Which orbitals need the T2′ condition

Example 1: nitroxyl, in 6-31G

Nitroxyl (HNO, SMILES N=O). Its nuclei are fixed at these points, in Å:
N 0.157 0.557 0
O −0.044 −0.627 0
H −0.743 1.12 0
We keep 12 electrons in 18 localized RHF/6-31G orbitals, and freeze 4 core electrons. Filled in Hartree–Fock: 1 = sp(N), 2 = σ(N–O), 3 = πz(N–O), 4 = σ(N–H), 5 = sp(O), 6 = p(O). Empty: 7 = σ*(N–O), 8 = πz*(N–O), 9 = σ*(N–H). Outer (empty, and beyond the valence shells): 10–13 = s, px, py, pz on N; 14–17 = s, px, py, pz on O; 18 = s on H.

H is the Hamiltonian in these orbitals, defined by its integrals rounded to doubles, and E₀ is its lowest singlet energy, in this finite basis and not the continuum. Energies are in millihartree, measured from the Hartree–Fock energy, rounded to −129.71250 hartree. Hartree–Fock means the solution that our iterations reach, which need not be the lowest. Bounds are proved, rounding errors included, and other numbers are only computed. The bounds are rounded outwards, and the windows between them come from the printed numbers, as do percentages. A solve can stop short of its optimum, usually by under 0.1 millihartree, so two solves of the same program can differ slightly.

A lower bound L comes from a semidefinite program that writes H − L as a sum of squares, plus terms that vanish at this electron number and spin. The P, Q and G conditions supply the squares O†O in which O is a sum of terms a_p a_q (P), of terms a†_p a†_q (Q), or of terms a†_p a_q and a constant (G). The T2′ condition supplies (C + u)†(C + u) + (C + v)(C + v)†, whose three-body parts cancel. Here C is a sum of cubic terms a†_p a_q a_r, and u and v are sums of single annihilators. We use the doublet part of T2′, in which C has spin ½ and is a sum of terms E_pq a_r, where E_pq = a†_p↑ a_q↑ + a†_p↓ a_q↓. The dual program minimizes the energy over one- and two-electron density matrices that give the vanishing terms a zero mean and no allowed square a negative one. No real state need have these relaxed density matrices. A square's mean is a quadratic form in its coefficients, so each condition says that this form's matrix has no negative eigenvalue. To write it, we normal-order the terms with respect to Hartree–Fock, and count distinct products of spin-orbital operators as orthonormal.

An upper bound comes from a trial state, for which we try two or more choices of orbitals and starting point, suggested by a rough solve with T2′, and keep the most promising. Apart from the bound, we compute the state's second-order perturbation correction, from a random sample of its terms if there are too many to sum.

A selected-CI trial state of about 1 million determinants in localized orbitals gives E₀ ≤ −257.1, and second-order perturbation theory would lower its energy by 0.16. P, Q and G give E₀ ≥ −317.4, so the window between the bounds is 60.3 wide.

The whole T2′ matrix has rows for 18³ = 5832 index triples pqr. It gives E₀ ≥ −259.3, a window of 2.2. To see which orbitals it needs, we now allow only the triples with at least two indices in a set A, and let u and v range over all orbitals. Each round tries adding each group of orbitals to A, and also loosening the rule so that a triple needs one index fewer in A, and keeps the change that gains most per new triple. We stop once we have 94% of the whole matrix's gain or 70% of its triples, or when only one group is left. A group's change in occupation is the sum of |occupation − Hartree–Fock occupation| over its orbitals.
group | orbitals | change in occupation in the trial state | in the relaxed density matrices of P, Q and G
sp(N) | 1 | 0.033 | 0.092
σ(N–O) | 2, 7 | 0.064 | 0.077
πz(N–O) | 3, 8 | 0.217 | 0.330
σ(N–H) | 4, 9 | 0.069 | 0.107
sp(O) | 5 | 0.018 | 0.026
p(O) | 6 | 0.027 | 0.096
outer s(N) | 10 | 0.007 | 0.011
outer p(N) | 11–13 | 0.019 | 0.031
outer s(O) | 14 | 0.008 | 0.012
outer p(O) | 15–17 | 0.029 | 0.040
outer(H) | 18 | 0.002 | 0.004

Before trying a change, we find the lowest and the fifth-lowest eigenvalue of the enlarged T2′ matrix at the present relaxed density matrices, in thousandths. A negative eigenvalue is a violation, and any above −0.05 is shown as 0. We also find the excess pair energy: how much lower the relaxed density matrices put the mean of H's double excitations ij → ab, from occupied to empty orbitals, than the trial state does. It counts the excitations whose four indices would contain an allowed triple for the first time. We leave it out where it is negligible for every change, and altogether if the relaxed one-electron density matrix, with either none or all of the triples, is far from the trial state's.

Round 1, with A empty.
change | new triples | lowest eigenvalue | fifth | excess pair energy
sp(N) | 52 | 0 | 0 | 6.3
σ(N–O) | 200 | −1.8 | −1.2 | 11.9
πz(N–O) | 200 | −3.9 | −1.9 | 11.5
σ(N–H) | 200 | −3.3 | −1.9 | 9.2
sp(O) | 52 | 0 | 0 | 4.8
p(O) | 52 | 0 | 0 | 2.1
outer s(N) | 52 | 0 | 0 | 0.5
outer p(N) | 432 | 0 | 0 | 3.0
outer s(O) | 52 | 0 | 0 | 1.0
outer p(O) | 432 | −0.1 | 0 | 5.7
outer(H) | 52 | 0 | 0 | 0.7
Gains (here and below, from the unrounded bounds), largest first: πz(N–O) 0.39, σ(N–H) 0.31, σ(N–O) 0.27, sp(N) 0.00, sp(O) 0.00, p(O) 0.00, outer s(N) 0.00, outer p(N) 0.00, outer s(O) 0.00, outer p(O) 0.00, outer(H) 0.00.
We add πz(N–O), which allows 2³ + 3·2²·16 = 200 triples and gives E₀ ≥ −317.1, a window of 60.0.

Round 2, with A = {3, 8}.
change | new triples | lowest eigenvalue | fifth | excess pair energy
sp(N) | 232 | −4.4 | −1.5 | 6.5
σ(N–O) | 536 | −6.1 | −4.4 | 13.1
σ(N–H) | 536 | −8.3 | −6.3 | 8.9
sp(O) | 232 | −3.3 | −1.1 | 6.6
p(O) | 232 | −2.7 | −0.8 | 2.9
outer s(N) | 232 | −1.6 | −0.4 | 1.4
outer p(N) | 900 | −5.1 | −3.1 | 6.0
outer s(O) | 232 | −1.9 | −0.4 | 2.5
outer p(O) | 900 | −5.2 | −3.1 | 8.7
outer(H) | 232 | −0.7 | −0.3 | 0.7
looser rule | 1536 | −19.4 | −9.9 | 9.5
Gains, largest first: looser rule 18.6, σ(N–H) 5.3, σ(N–O) 4.3, outer p(O) 4.2, outer p(N) 2.9, sp(N) 1.0, sp(O) 1.0, outer s(O) 0.41, p(O) 0.36, outer s(N) 0.27, outer(H) 0.09.
We loosen the rule to at least one index in A, which allows 18³ − 16³ = 1736 triples and gives E₀ ≥ −298.4, a window of 41.3.

Round 3, with A = {3, 8}.
change | new triples | lowest eigenvalue | fifth | excess pair energy
sp(N) | 721 | −9.2 | −3.5 | 6.4
σ(N–O) | 1352 | −9.2 | −5.3 | 15.4
σ(N–H) | 1352 | −12.0 | −6.1 | 10.7
sp(O) | 721 | −5.6 | −2.7 | 6.3
p(O) | 721 | −5.1 | −2.4 | 7.7
outer s(N) | 721 | −1.7 | −0.8 | 2.5
outer p(N) | 1899 | −3.7 | −2.5 | 6.3
outer s(O) | 721 | −2.4 | −1.3 | 4.0
outer p(O) | 1899 | −4.9 | −2.9 | 8.3
outer(H) | 721 | −1.4 | −0.9 | 0.7
Gains, largest first: σ(N–O) 16.1, σ(N–H) 12.4, outer p(O) 9.6, sp(N) 7.5, outer p(N) 7.0, sp(O) 6.5, p(O) 5.4, outer s(O) 3.0, outer s(N) 1.9, outer(H) 1.1.
We add σ(N–O), which allows 18³ − 14³ = 3088 triples and gives E₀ ≥ −282.3, a window of 25.2.

Round 4, with A = {2, 3, 7, 8}.
change | new triples | lowest eigenvalue | fifth | excess pair energy
sp(N) | 547 | −6.5 | −2.4 | 3.0
σ(N–H) | 1016 | −9.0 | −4.1 | 4.9
sp(O) | 547 | −4.0 | −1.7 | 3.9
p(O) | 547 | −4.1 | −1.6 | 3.5
outer s(N) | 547 | −1.6 | −0.8 | 1.4
outer p(N) | 1413 | −3.2 | −1.4 | 3.3
outer s(O) | 547 | −1.9 | −1.1 | 2.5
outer p(O) | 1413 | −3.5 | −2.1 | 4.2
outer(H) | 547 | −1.2 | −0.7 | 0.4
Gains, largest first: σ(N–H) 11.1, outer p(O) 7.7, sp(N) 7.4, p(O) 6.7, sp(O) 6.0, outer p(N) 5.8, outer s(O) 3.6, outer s(N) 2.6, outer(H) 1.4.
We add sp(N), which allows 18³ − 13³ = 3635 triples and gives E₀ ≥ −275.0, a window of 17.9.

Round 5, with A = {1–3, 7, 8}.
change | new triples | lowest eigenvalue | fifth | excess pair energy
σ(N–H) | 866 | −6.8 | −2.4 | 3.3
sp(O) | 469 | −3.0 | −1.4 | 3.6
p(O) | 469 | −2.6 | −1.1 | 3.1
outer s(N) | 469 | −0.9 | −0.5 | 0.4
outer p(N) | 1197 | −1.2 | −0.8 | 1.1
outer s(O) | 469 | −1.6 | −1.0 | 2.2
outer p(O) | 1197 | −2.9 | −1.8 | 3.7
outer(H) | 469 | −0.9 | −0.5 | 0.3
Gains, largest first: σ(N–H) 8.2, outer p(O) 6.7, p(O) 5.8, sp(O) 5.2, outer s(O) 3.3, outer p(N) 3.0, outer s(N) 1.3, outer(H) 1.2.
We add p(O), which allows 18³ − 12³ = 4104 triples and gives E₀ ≥ −269.1, a window of 12.0.

So 70% of the triples gain 48.3 of the possible 58.1, or 83%.

Example 2: nitroxyl with its N–O bond stretched to 2.10 Å, in 6-31G

The definitions and methods carry over from above, with every symbol now referring to this example.

Nitroxyl (HNO, SMILES N=O), with its N–O bond stretched from 1.20 to 2.10 Å. Its nuclei are fixed at these points, in Å:
N 0.232 1 0
O −0.119 −1.07 0
H −0.668 1.563 0
We keep 12 electrons in 18 localized RHF/6-31G orbitals, and freeze 4 core electrons. Filled in Hartree–Fock: 1 = s(N), 2 = p(N), 3 = σ(N–H), 4 = s(O), 5 = p(O), 6 = pz(O). Empty: 7 = pz(N), 8 = σ*(N–H), 9 = p′(O). Outer (empty, and beyond the valence shells): 10–13 = s, px, py, pz on N; 14–17 = s, px, py, pz on O; 18 = s on H.

Energies are in millihartree, measured from the Hartree–Fock energy, rounded to −129.51901 hartree.

A selected-CI trial state of about 1 million determinants in localized orbitals gives E₀ ≤ −347.4, and second-order perturbation theory would lower its energy by 0.11. P, Q and G give E₀ ≥ −415.2, so the window between the bounds is 67.8 wide.

The whole T2′ matrix has rows for 18³ = 5832 index triples pqr. It gives E₀ ≥ −353.9, a window of 6.5. To see which orbitals it needs, we now allow only the triples with all three indices in a set A, and let u and v range over all orbitals. Each round tries adding each group of orbitals to A, and keeps the change that gains most.
group | orbitals | change in occupation in the trial state | in the relaxed density matrices of P, Q and G
filled(N) | 1, 2 | 0.758 | 0.798
σ(N–H) | 3, 8 | 0.076 | 0.105
filled(O) | 4–6 | 0.986 | 1.041
pz(N) | 7 | 0.938 | 0.964
p′(O) | 9 | 0.736 | 0.778
outer s | 10, 14, 18 | 0.021 | 0.032
outer p | 11–13, 15–17 | 0.054 | 0.076

We start with filled(O) and pz(N), where the trial state changes the occupations most. That allows 4³ = 64 triples and gives E₀ ≥ −415.2, a window of 67.8.

Round 1, with A = {4–7}.
change | new triples | lowest eigenvalue | fifth
filled(N) | 152 | −31.1 | −5.5
σ(N–H) | 152 | −6.9 | −1.5
p′(O) | 61 | −5.7 | −0.2
outer s | 279 | −3.2 | −0.1
outer p | 936 | −4.3 | −1.3
Gains (here and below, from the unrounded bounds), largest first: filled(N) 0.82, outer p 0.51, σ(N–H) 0.34, outer s 0.09, p′(O) 0.03.
We add filled(N), which allows 6³ = 216 triples and gives E₀ ≥ −414.4, a window of 67.0.

Round 2, with A = {1, 2, 4–7}.
change | new triples | lowest eigenvalue | fifth
σ(N–H) | 296 | −12.3 | −7.2
p′(O) | 127 | −29.8 | −18.4
outer s | 513 | −3.7 | −1.9
outer p | 1512 | −9.2 | −5.3
Gains, largest first: σ(N–H) 4.7, outer p 3.5, p′(O) 2.6, outer s 0.96.
We add σ(N–H), which allows 8³ = 512 triples and gives E₀ ≥ −409.7, a window of 62.3.

Round 3, with A = {1–8}.
change | new triples | lowest eigenvalue | fifth
p′(O) | 217 | −30.2 | −19.0
outer s | 819 | −4.5 | −2.9
outer p | 2232 | −10.8 | −7.3
Gains, largest first: outer p 10.0, p′(O) 5.4, outer s 4.3.
We add outer p, which allows 14³ = 2744 triples and gives E₀ ≥ −399.8, a window of 52.4.

Round 4, with A = {1–8, 11–13, 15–17}.
change | new triples | lowest eigenvalue | fifth
p′(O) | 631 | −34.6 | −15.8
outer s | 2169 | −9.0 | −4.4
Gains, largest first: outer s 19.6, p′(O) 17.9.
We add outer s, which allows 17³ = 4913 triples and gives E₀ ≥ −380.1, a window of 32.7.

So 84% of the triples gain 35.1 of the possible 61.3, or 57%.

Example 3: hydroxylamine, in 6-31G

The definitions and methods carry over from above, with every symbol now referring to this example.

Hydroxylamine (H₃NO, SMILES NO). Its nuclei are fixed at these points, in Å:
N 0.683 0.149 0
O −0.719 −0.14 0
H3 1.061 −0.322 −0.821
H4 1.061 −0.322 0.821
H5 −1.153 0.723 0
We keep 14 electrons in 22 localized RHF/6-31G orbitals, and freeze 4 core electrons. Filled in Hartree–Fock: 1 = sp(N), 2 = σ(N–O), 3 = σ(N–H3), 4 = σ(N–H4), 5 = sp(O), 6 = pz(O), 7 = σ(O–H5). Empty: 8 = σ*(N–O), 9 = σ*(N–H3), 10 = σ*(N–H4), 11 = σ*(O–H5). Outer (empty, and beyond the valence shells): 12–15 = s, px, py, pz on N; 16–19 = s, px, py, pz on O; 20 = s on H3; 21 = s on H4; 22 = s on H5.

Energies are in millihartree, measured from the Hartree–Fock energy, rounded to −130.92419 hartree.

A selected-CI trial state of about 1 million determinants in localized orbitals gives E₀ ≤ −255.2, and second-order perturbation theory would lower its energy by 0.74. P, Q and G give E₀ ≥ −311.9, so the window between the bounds is 56.7 wide.

The whole T2′ matrix has rows for 22³ = 10648 index triples pqr. It gives E₀ ≥ −257.5, a window of 2.3. To see which orbitals it needs, we now allow only the triples with at least two indices in a set A, and let u and v range over all orbitals. Each round tries adding each group of orbitals to A, and keeps the change that gains most.
group | orbitals | change in occupation in the trial state | in the relaxed density matrices of P, Q and G
sp(N) | 1 | 0.025 | 0.048
σ(N–O) | 2, 8 | 0.100 | 0.123
N–H bonds | 3, 4, 9, 10 | 0.106 | 0.142
filled(O) | 5, 6 | 0.040 | 0.064
σ(O–H5) | 7, 11 | 0.052 | 0.067
outer(N) | 12–15 | 0.027 | 0.038
outer(O) | 16–19 | 0.038 | 0.049
outer(H) | 20–22 | 0.006 | 0.011

We also find the excess pair energy: how much lower the relaxed density matrices put the mean of H's double excitations ij → ab, from occupied to empty orbitals, than the trial state does. It counts the excitations whose four indices would contain an allowed triple for the first time. We leave it out where it is negligible for every change, and altogether if the relaxed one-electron density matrix, with either none or all of the triples, is far from the trial state's.

Round 1, with A empty.
change | new triples | lowest eigenvalue | fifth | excess pair energy
sp(N) | 64 | 0 | 0 | 4.1
σ(N–O) | 248 | −1.6 | −0.6 | 13.3
N–H bonds | 928 | −8.7 | −7.3 | 21.2
filled(O) | 248 | 0 | 0 | 9.1
σ(O–H5) | 248 | −2.2 | −0.8 | 7.2
outer(N) | 928 | 0 | 0 | 5.6
outer(O) | 928 | −0.9 | −0.2 | 9.1
outer(H) | 540 | 0 | 0 | 1.8
Gains (here and below, from the unrounded bounds), largest first: N–H bonds 4.7, σ(O–H5) 0.24, outer(O) 0.13, σ(N–O) 0.05, sp(N) 0.00, filled(O) 0.00, outer(N) 0.00, outer(H) 0.00.
We add N–H bonds, which allows 4³ + 3·4²·18 = 928 triples and gives E₀ ≥ −307.3, a window of 52.1.

Round 2, with A = {3, 4, 9, 10}.
change | new triples | lowest eigenvalue | fifth | excess pair energy
sp(N) | 472 | −4.1 | −2.5 | 6.1
σ(N–O) | 1016 | −7.2 | −4.8 | 14.0
filled(O) | 1016 | −3.3 | −2.5 | 10.9
σ(O–H5) | 1016 | −3.4 | −2.3 | 7.9
outer(N) | 2272 | −4.0 | −2.3 | 5.7
outer(O) | 2272 | −3.0 | −2.0 | 10.8
outer(H) | 1620 | −1.5 | −1.3 | 1.9
Gains, largest first: σ(N–O) 8.5, outer(N) 6.5, sp(N) 5.1, outer(O) 2.6, filled(O) 2.3, outer(H) 2.2, σ(O–H5) 1.7.
We add σ(N–O), which allows 6³ + 3·6²·16 = 1944 triples and gives E₀ ≥ −298.8, a window of 43.6.

Round 3, with A = {2–4, 8–10}.
change | new triples | lowest eigenvalue | fifth | excess pair energy
sp(N) | 604 | −3.6 | −2.4 | 4.9
filled(O) | 1256 | −5.4 | −3.6 | 12.2
σ(O–H5) | 1256 | −6.0 | −4.4 | 9.6
outer(N) | 2656 | −4.6 | −2.8 | 5.4
outer(O) | 2656 | −5.8 | −3.3 | 11.7
outer(H) | 1944 | −1.6 | −1.2 | 1.9
Gains, largest first: outer(N) 9.5, outer(O) 9.0, sp(N) 8.7, filled(O) 8.1, σ(O–H5) 6.5, outer(H) 3.1.
We add outer(N), which allows 10³ + 3·10²·12 = 4600 triples and gives E₀ ≥ −289.3, a window of 34.1.

Round 4, with A = {2–4, 8–10, 12–15}.
change | new triples | lowest eigenvalue | fifth | excess pair energy
sp(N) | 724 | −2.9 | −1.9 | 1.3
filled(O) | 1448 | −5.7 | −3.2 | 11.2
σ(O–H5) | 1448 | −6.2 | −4.5 | 9.3
outer(O) | 2848 | −6.1 | −3.4 | 11.4
outer(H) | 2160 | −1.6 | −0.9 | 1.7
Gains, largest first: outer(O) 10.3, filled(O) 8.8, σ(O–H5) 7.9, sp(N) 5.2, outer(H) 3.3.
We add outer(O), which allows 14³ + 3·14²·8 = 7448 triples and gives E₀ ≥ −278.9, a window of 23.7.

Round 5, with A = {2–4, 8–10, 12–19}.
change | new triples | lowest eigenvalue | fifth | excess pair energy
sp(N) | 652 | −2.7 | −1.3 | 0.6
filled(O) | 1256 | −4.9 | −2.9 | 3.4
σ(O–H5) | 1256 | −6.1 | −3.9 | 6.0
outer(H) | 1800 | −1.8 | −1.0 | 2.0
Gains, largest first: σ(O–H5) 12.2, filled(O) 8.5, sp(N) 4.4, outer(H) 4.2.
We add σ(O–H5), which allows 16³ + 3·16²·6 = 8704 triples and gives E₀ ≥ −266.7, a window of 11.5.

So 82% of the triples gain 45.2 of the possible 54.4, or 83%.

Example 4: hydroxylamine with its N–O bond stretched to 2.15 Å, in 6-31G

The definitions and methods carry over from above, with every symbol now referring to this example.

Hydroxylamine (H₃NO, SMILES NO), with its N–O bond stretched from 1.43 to 2.15 Å. Its nuclei are fixed at these points, in Å:
N 1.035 0.221 0
O −1.071 −0.213 0
H3 1.413 −0.25 −0.821
H4 1.413 −0.25 0.821
H5 −1.505 0.651 0
We keep 14 electrons in 22 localized RHF/6-31G orbitals, and freeze 4 core electrons. Filled in Hartree–Fock: 1 = sp(N), 2 = σ(N–O), 3 = σ(N–H3), 4 = σ(N–H4), 5 = sp(O), 6 = pz(O), 7 = σ(O–H5). Empty: 8 = σ*(N–O), 9 = σ*(N–H3), 10 = σ*(N–H4), 11 = σ*(O–H5). Outer (empty, and beyond the valence shells): 12–15 = s, px, py, pz on N; 16–19 = s, px, py, pz on O; 20 = s on H3; 21 = s on H4; 22 = s on H5.

Energies are in millihartree, measured from the Hartree–Fock energy, rounded to −130.80388 hartree.

A selected-CI trial state of about 2 million determinants in natural orbitals gives E₀ ≤ −321.3, and second-order perturbation theory would lower its energy by 0.33. P, Q and G give E₀ ≥ −380.8, so the window between the bounds is 59.5 wide.

The whole T2′ matrix has rows for 22³ = 10648 index triples pqr. It gives E₀ ≥ −323.8, a window of 2.5. To see which orbitals it needs, we now allow only the triples with all three indices in a set A, and let u and v range over all orbitals. Each round tries adding each group of orbitals to A, and keeps the change that gains most. Where two tries are the same up to symmetry, we may solve just one.
group | orbitals | change in occupation in the trial state | in the relaxed density matrices of P, Q and G
sp(N) | 1 | 0.050 | 0.098
σ(N–O) | 2, 8 | 0.699 | 0.758
σ(N–H3) | 3, 9 | 0.058 | 0.078
σ(N–H4) | 4, 10 | 0.058 | 0.078
sp(O) | 5 | 0.029 | 0.039
pz(O) | 6 | 0.020 | 0.064
σ(O–H5) | 7, 11 | 0.059 | 0.076
outer s(N) | 12 | 0.006 | 0.008
outer p(N) | 13–15 | 0.025 | 0.034
outer s(O) | 16 | 0.008 | 0.011
outer p(O) | 17–19 | 0.035 | 0.045
outer(H3) | 20 | 0.002 | 0.004
outer(H4) | 21 | 0.002 | 0.004
outer(H5) | 22 | 0.002 | 0.004

We also find the excess pair energy: how much lower the relaxed density matrices put the mean of H's double excitations ij → ab, from occupied to empty orbitals, than the trial state does. It counts the excitations whose four indices would contain an allowed triple for the first time. We leave it out where it is negligible for every change, and altogether if the relaxed one-electron density matrix, with either none or all of the triples, is far from the trial state's.

We start with σ(N–O) and σ(O–H5), where the trial state changes the occupations most. That allows 4³ = 64 triples and gives E₀ ≥ −380.6, a window of 59.3.

Round 1, with A = {2, 7, 8, 11}.
change | new triples | lowest eigenvalue | fifth | excess pair energy
sp(N) | 61 | −3.2 | −0.7 | 2.4
σ(N–H3) | 152 | −3.2 | −0.9 | 6.5
σ(N–H4) | 152 | −3.2 | −0.9 | 6.5
sp(O) | 61 | −2.7 | −1.3 | 1.9
pz(O) | 61 | −0.4 | 0 | 2.9
outer s(N) | 61 | −0.1 | 0 | 0.3
outer p(N) | 279 | −0.6 | 0 | 2.2
outer s(O) | 61 | −0.5 | 0 | −0.4
outer p(O) | 279 | −2.0 | −1.2 | 7.0
outer(H3) | 61 | 0 | 0 | 0.3
outer(H4) | 61 | 0 | 0 | 0.3
outer(H5) | 61 | −0.6 | 0 | 1.2
Gains (here and below, from the unrounded bounds), largest first: sp(O) 0.81, outer p(O) 0.61, σ(N–H3) 0.15, σ(N–H4) 0.15, sp(N) 0.10, outer(H5) 0.08, outer s(O) 0.06, outer p(N) 0.05, pz(O) 0.03, outer s(N) 0.01, outer(H3) 0.00, outer(H4) 0.00.
We add sp(O), which allows 5³ = 125 triples and gives E₀ ≥ −379.8, a window of 58.5.

Round 2, with A = {2, 5, 7, 8, 11}.
change | new triples | lowest eigenvalue | fifth | excess pair energy
sp(N) | 91 | −4.0 | −1.8 | 2.5
σ(N–H3) | 218 | −3.8 | −1.4 | 6.5
σ(N–H4) | 218 | −3.8 | −1.4 | 6.5
pz(O) | 91 | −1.2 | −0.2 | 3.5
outer s(N) | 91 | −0.4 | −0.1 | 0.3
outer p(N) | 387 | −1.2 | −0.6 | 2.2
outer s(O) | 91 | −1.8 | −0.9 | 4.0
outer p(O) | 387 | −3.5 | −2.3 | 10.8
outer(H3) | 91 | −0.1 | 0 | 0.3
outer(H4) | 91 | −0.1 | 0 | 0.3
outer(H5) | 91 | −1.0 | −0.6 | 1.2
Gains, largest first: outer p(O) 2.3, outer(H5) 0.71, outer s(O) 0.70, pz(O) 0.43, sp(N) 0.40, outer p(N) 0.35, σ(N–H3) 0.27, σ(N–H4) 0.27, outer s(N) 0.11, outer(H3) 0.02, outer(H4) 0.02.
We add outer p(O), which allows 8³ = 512 triples and gives E₀ ≥ −377.5, a window of 56.2.

Round 3, with A = {2, 5, 7, 8, 11, 17–19}.
change | new triples | lowest eigenvalue | fifth | excess pair energy
sp(N) | 217 | −4.2 | −2.0 | 2.6
σ(N–H3) | 488 | −4.4 | −2.1 | 6.7
σ(N–H4) | 488 | −4.4 | −2.1 | 6.7
pz(O) | 217 | −2.4 | −1.8 | 3.8
outer s(N) | 217 | −0.5 | −0.2 | 0.3
outer p(N) | 819 | −1.8 | −1.1 | 2.4
outer s(O) | 217 | −3.1 | −2.1 | 2.6
outer(H3) | 217 | −0.1 | −0.1 | 0.4
outer(H4) | 217 | −0.1 | −0.1 | 0.4
outer(H5) | 217 | −1.6 | −0.8 | 1.1
Gains, largest first: outer s(O) 3.6, pz(O) 3.4, outer(H5) 1.5, outer p(N) 0.96, sp(N) 0.90, σ(N–H3) 0.58, σ(N–H4) 0.58, outer s(N) 0.28, outer(H3) 0.07, outer(H4) 0.07.
We add outer s(O), which allows 9³ = 729 triples and gives E₀ ≥ −373.9, a window of 52.6.

Round 4, with A = {2, 5, 7, 8, 11, 16–19}.
change | new triples | lowest eigenvalue | fifth | excess pair energy
sp(N) | 271 | −4.4 | −2.1 | 2.6
σ(N–H3) | 602 | −4.6 | −2.4 | 6.8
σ(N–H4) | 602 | −4.6 | −2.4 | 6.7
pz(O) | 271 | −3.6 | −1.9 | 2.5
outer s(N) | 271 | −0.6 | −0.2 | 0.2
outer p(N) | 999 | −2.4 | −1.1 | 2.4
outer(H3) | 271 | −0.2 | −0.1 | 0.4
outer(H4) | 271 | −0.2 | −0.1 | 0.4
outer(H5) | 271 | −1.8 | −1.0 | 1.2
Gains, largest first: pz(O) 7.0, outer(H5) 2.1, outer p(N) 1.6, sp(N) 1.2, σ(N–H3) 0.85, σ(N–H4) 0.85, outer s(N) 0.48, outer(H3) 0.14, outer(H4) 0.14.
We add pz(O), which allows 10³ = 1000 triples and gives E₀ ≥ −367.0, a window of 45.7.

Round 5, with A = {2, 5–8, 11, 16–19}.
change | new triples | lowest eigenvalue | fifth | excess pair energy
sp(N) | 331 | −5.6 | −2.6 | 2.7
σ(N–H3) | 728 | −5.1 | −3.5 | 6.9
σ(N–H4) | 728 | −5.1 | −3.5 | 6.9
outer s(N) | 331 | −0.7 | −0.2 | 0.3
outer p(N) | 1197 | −3.0 | −1.7 | 1.9
outer(H3) | 331 | −0.3 | −0.1 | 0.3
outer(H4) | 331 | −0.3 | −0.1 | 0.3
outer(H5) | 331 | −1.8 | −0.9 | 1.3
Gains, largest first: outer p(N) 2.8, outer(H5) 2.5, sp(N) 1.8, σ(N–H3) 1.5, σ(N–H4) 1.5, outer s(N) 0.69, outer(H3) 0.24, outer(H4) 0.24.
We add outer p(N), which allows 13³ = 2197 triples and gives E₀ ≥ −364.2, a window of 42.9.

Round 6, with A = {2, 5–8, 11, 13–19}.
change | new triples | lowest eigenvalue | fifth | excess pair energy
sp(N) | 547 | −6.9 | −2.6 | 4.7
σ(N–H3) | 1178 | −6.6 | −4.5 | 8.6
σ(N–H4) | 1178 | −6.6 | −4.5 | 8.6
outer s(N) | 547 | −1.3 | −0.5 | 0.9
outer(H3) | 547 | −0.6 | −0.3 | 0.3
outer(H4) | 547 | −0.6 | −0.3 | 0.3
outer(H5) | 547 | −1.9 | −1.0 | 1.3
Gains, largest first: σ(N–H3) 2.9, σ(N–H4) 2.9, outer(H5) 2.8, sp(N) 2.3, outer s(N) 1.2, outer(H3) 0.37, outer(H4) 0.37.
We add σ(N–H3), which allows 15³ = 3375 triples and gives E₀ ≥ −361.3, a window of 40.0.

Round 7, with A = {2, 3, 5–9, 11, 13–19}.
change | new triples | lowest eigenvalue | fifth | excess pair energy
sp(N) | 721 | −8.2 | −3.9 | 7.1
σ(N–H4) | 1538 | −11.7 | −6.9 | 9.8
outer s(N) | 721 | −1.2 | −0.7 | 1.0
outer(H3) | 721 | −1.5 | −0.5 | 0.9
outer(H4) | 721 | −0.9 | −0.5 | 0.3
outer(H5) | 721 | −1.9 | −1.0 | 1.4
Gains, largest first: σ(N–H4) 9.2, sp(N) 4.8, outer(H5) 3.1, outer s(N) 1.7, outer(H3) 1.1, outer(H4) 0.64.
We add σ(N–H4), which allows 17³ = 4913 triples and gives E₀ ≥ −352.1, a window of 30.8.

Round 8, with A = {2–11, 13–19}.
change | new triples | lowest eigenvalue | fifth | excess pair energy
sp(N) | 919 | −8.5 | −5.5 | 5.7
outer s(N) | 919 | −2.0 | −0.8 | 2.1
outer(H3) | 919 | −1.9 | −0.8 | 1.2
outer(H4) | 919 | −1.9 | −0.8 | 1.2
outer(H5) | 919 | −1.9 | −1.0 | 1.5
Gains, largest first: sp(N) 11.8, outer s(N) 3.8, outer(H5) 3.6, outer(H3) 2.2, outer(H4) 2.2.
We add sp(N), which allows 18³ = 5832 triples and gives E₀ ≥ −340.3, a window of 19.0.

Round 9, with A = {1–11, 13–19}.
change | new triples | lowest eigenvalue | fifth | excess pair energy
outer s(N) | 1027 | −2.7 | −1.4 | 1.4
outer(H3) | 1027 | −1.9 | −0.8 | 1.0
outer(H4) | 1027 | −1.9 | −0.8 | 1.0
outer(H5) | 1027 | −2.1 | −0.9 | 1.1
Gains, largest first: outer s(N) 6.6, outer(H5) 3.7, outer(H3) 2.8, outer(H4) 2.8.
We add outer s(N), which allows 19³ = 6859 triples and gives E₀ ≥ −333.7, a window of 12.4.

Round 10, with A = {1–19}.
change | new triples | lowest eigenvalue | fifth | excess pair energy
outer(H3) | 1141 | −2.0 | −0.8 | 0.9
outer(H4) | 1141 | −2.0 | −0.8 | 0.9
outer(H5) | 1141 | −2.0 | −0.9 | 1.1
Gains, largest first: outer(H5) 3.9, outer(H3) 3.3, outer(H4) 3.3.
We add outer(H5), which allows 20³ = 8000 triples and gives E₀ ≥ −329.8, a window of 8.5.

So 75% of the triples gain 51.0 of the possible 57.0, or 89%.